Ground-state bootstrap of coupled anharmonic modes

On the whole of ℝ², with ħ = 1, H = ½(p_x² + p_y²) + V and
  V = −0.5x² + x⁴ + 0.5y² + y⁴ − 0.25x + 0.5x²y² + 0.1xy³.
Bound the ground energy E₀ on both sides.

Bounds, including derived ones, are rounded outwards (lower ones down, upper ones up). Widths, growth factors and percentages come from the printed numbers, and keep two significant digits.

The partial derivatives of V are
  V_x = 4x³ + xy² + 0.1y³ − x − 0.25
  V_y = x²y + 0.3xy² + 4y³ + y
Stationarity, ⟨[H, O]⟩ = 0, gives
  O = xp_x: ⟨p_x²⟩ = 4⟨x⁴⟩ + ⟨x²y²⟩ + 0.1⟨xy³⟩ − ⟨x²⟩ − 0.25⟨x⟩
  O = yp_y: ⟨p_y²⟩ = ⟨x²y²⟩ + 0.3⟨xy³⟩ + 4⟨y⁴⟩ + ⟨y²⟩
  O = p_x: 4⟨x³⟩ + ⟨xy²⟩ + 0.1⟨y³⟩ − ⟨x⟩ − 0.25 = 0
  O = p_y: ⟨x²y⟩ + 0.3⟨xy²⟩ + 4⟨y³⟩ + ⟨y⟩ = 0
So E₀ = ⟨ε⟩, with ε = 3x⁴ + 1.5x²y² + 0.3xy³ + 3y⁴ − x² + y² − 0.375x.

Every state has ⟨O†O⟩ ≥ 0, and the ground state also has ⟨O†[H, O]⟩ ≥ 0, as O cannot lower its energy. For O = ∂_x + W, with a polynomial W, these are ⟨P⟩ ≥ 0 and ⟨N⟩ ≥ 0, where
  P = xV_x + W² − W_x, N = ½V_xx − 2WV_x + 0.5|∇W|², and likewise in the other variables.

From below:
  O = ∂_x − 0.2 + 1.1x + 0.2x²: P₁ = 4.04x⁴ + x²y² + 0.1xy³ + 0.44x³ + 0.13x² − 1.09x − 1.06
  O = ∂_y + 1.6y: P₂ = x²y² + 0.3xy³ + 4y⁴ + 3.56y² − 1.6
  ε − 0.5P₁ − 0.5P₂ = 0.98x⁴ + 0.5x²y² + 0.1xy³ + y⁴ − 0.22x³ − 1.065x² − 0.78y² + 0.17x + 1.33
This equals 0.9 + vᵀGv, where the positive pivots of G's Gaussian elimination show that it is a sum of squares:
  v = (y², xy, x², x, 1), G = [1, 0.05, 0.22, 0, −0.39; 0.05, 0.06, 0, 0, 0; 0.22, 0, 0.98, −0.11, −0.56; 0, 0, −0.11, 0.055, 0.085; −0.39, 0, −0.56, 0.085, 0.43], pivots ≈ 1.0, 0.058, 0.93, 0.042, 0.013
Hence E₀ ≥ 0.9.

From above:
  O = ∂_x + 2.6x: N₃ = −20.8x⁴ − 5.2x²y² − 0.52xy³ + 11.2x² + 0.5y² + 1.3x + 2.88
  O = ∂_y + 2.5y: N₄ = −5x²y² − 1.5xy³ − 20y⁴ + 0.5x² + 0.3xy + y² + 3.625
  −ε − 0.2N₃ − 0.2N₄ − 0.1V_x = 1.16x⁴ + 0.54x²y² + 0.104xy³ + y⁴ − 0.4x³ − 0.1xy² − 0.01y³ − 1.34x² − 0.06xy − 1.3y² + 0.215x − 1.276
This equals −1.99 + vᵀGv:
  v = (y², xy, x², y, x, 1), G = [1, 0.052, 0.26, −0.005, −0.036, −0.66; 0.052, 0.02, 0, −0.014, −0.003, −0.029; 0.26, 0, 1.16, 0.003, −0.2, −0.69; −0.005, −0.014, 0.003, 0.02, −0.001, 0; −0.036, −0.003, −0.2, −0.001, 0.04, 0.1075; −0.66, −0.029, −0.69, 0, 0.1075, 0.714], pivots ≈ 1.0, 0.017, 1.1, 0.0090, 0.0036, 0.015
Hence E₀ ≤ 1.99.

Give weight 1 to x and y and weight 2 to each momentum. Both conditions, for all O up to a total weight, and stationarity, for products of two such O, form a semidefinite program in the moments. Its least and greatest ⟨H⟩ bound E₀, and its duals are checked exactly. The width between the bounds is relative to the zero-point energy, E₀ − min V ≈ 1.55.

constraints | free moments | lower | upper | width | seconds
⟨V⟩ with position moments only | 14 | −0.2005 | none | — | 0.01
weight 2, without ⟨O†[H, O]⟩ ≥ 0 | 11 | 0.97 | none | — | 0.02
weight 2 (8 operators) | 17 | 0.97 | 1.89 | 0.59 | 0.03
weight 3 (16 operators) | 35 | 1.3414 | 1.394 | 0.034 | 0.09
weight 4 (30 operators) | 52 | 1.345997 | 1.3471 | 7.1×10⁻⁴ | 0.4
weight 5 (50 operators) | 85 | 1.34602136 | 1.3460232 | 1.2×10⁻⁶ | 2
weight 6 (80 operators) | 115 | 1.34602142 | 1.34602145 | 1.9×10⁻⁸ | 11

Trial states give E₀ ≤ 1.34668 (Hartree product) and E₀ ≤ 1.34602143 (44 oscillator states a variable). The bootstrap's upper bound passes the first at weight 5.

With constraints left out at weight 4, each bound's distance from the opposite end of the best interval, [1.34602142, 1.34602143], grows by the factor in brackets:

restriction | lower | upper
momenta appear in no product | 1.335 (×450) | 1.89 (×500)
no product of two momenta | 1.34581 (×8.7) | 1.3472 (×1.1)
no O above weight 2 mixes variables | 1.3438 (×91) | 1.357 (×10)
⟨O†O⟩ only to weight 3 | 1.3420 (×160) | 1.364 (×17)
no O of weight 4 acts on x | 1.3422 (×160) | 1.383 (×34)

The same constraints bound other means. The further columns are uncertified.

mean of | certified at weight 4 | a loose optimum at weight 2, without ⟨O†[H, O]⟩ ≥ 0 | Hartree product state
x | [0.1001, 0.1015] | 0.052 | 0.10
y | [−0.00168, −0.00147] | −0.00086 | −0.0017
x² | [0.3221, 0.3238] | 0.46 | 0.32
y² | [0.24896, 0.24931] | 0.31 | 0.25
xy | [−0.00302, −0.00276] | −0.0032 | −0.00017
x⁴ | [0.27464, 0.27503] | 0.22 | 0.27
p_x² | [0.8287, 0.8299] | 0.54 | 0.83

The covariance of x and y is in [−0.00288, −0.00258], so they are anticorrelated. A Gaussian with variances 0.29 and 0.24, centred at (0.09, 0), gives E₀ ≤ 1.3754, above the best upper bound by 1.9% of the zero-point energy. The harmonic approximation min V + ½Σω, with min V ≈ −0.2004 and ω ≈ 1.164, 1.805, gives 1.2841, which is provably too low.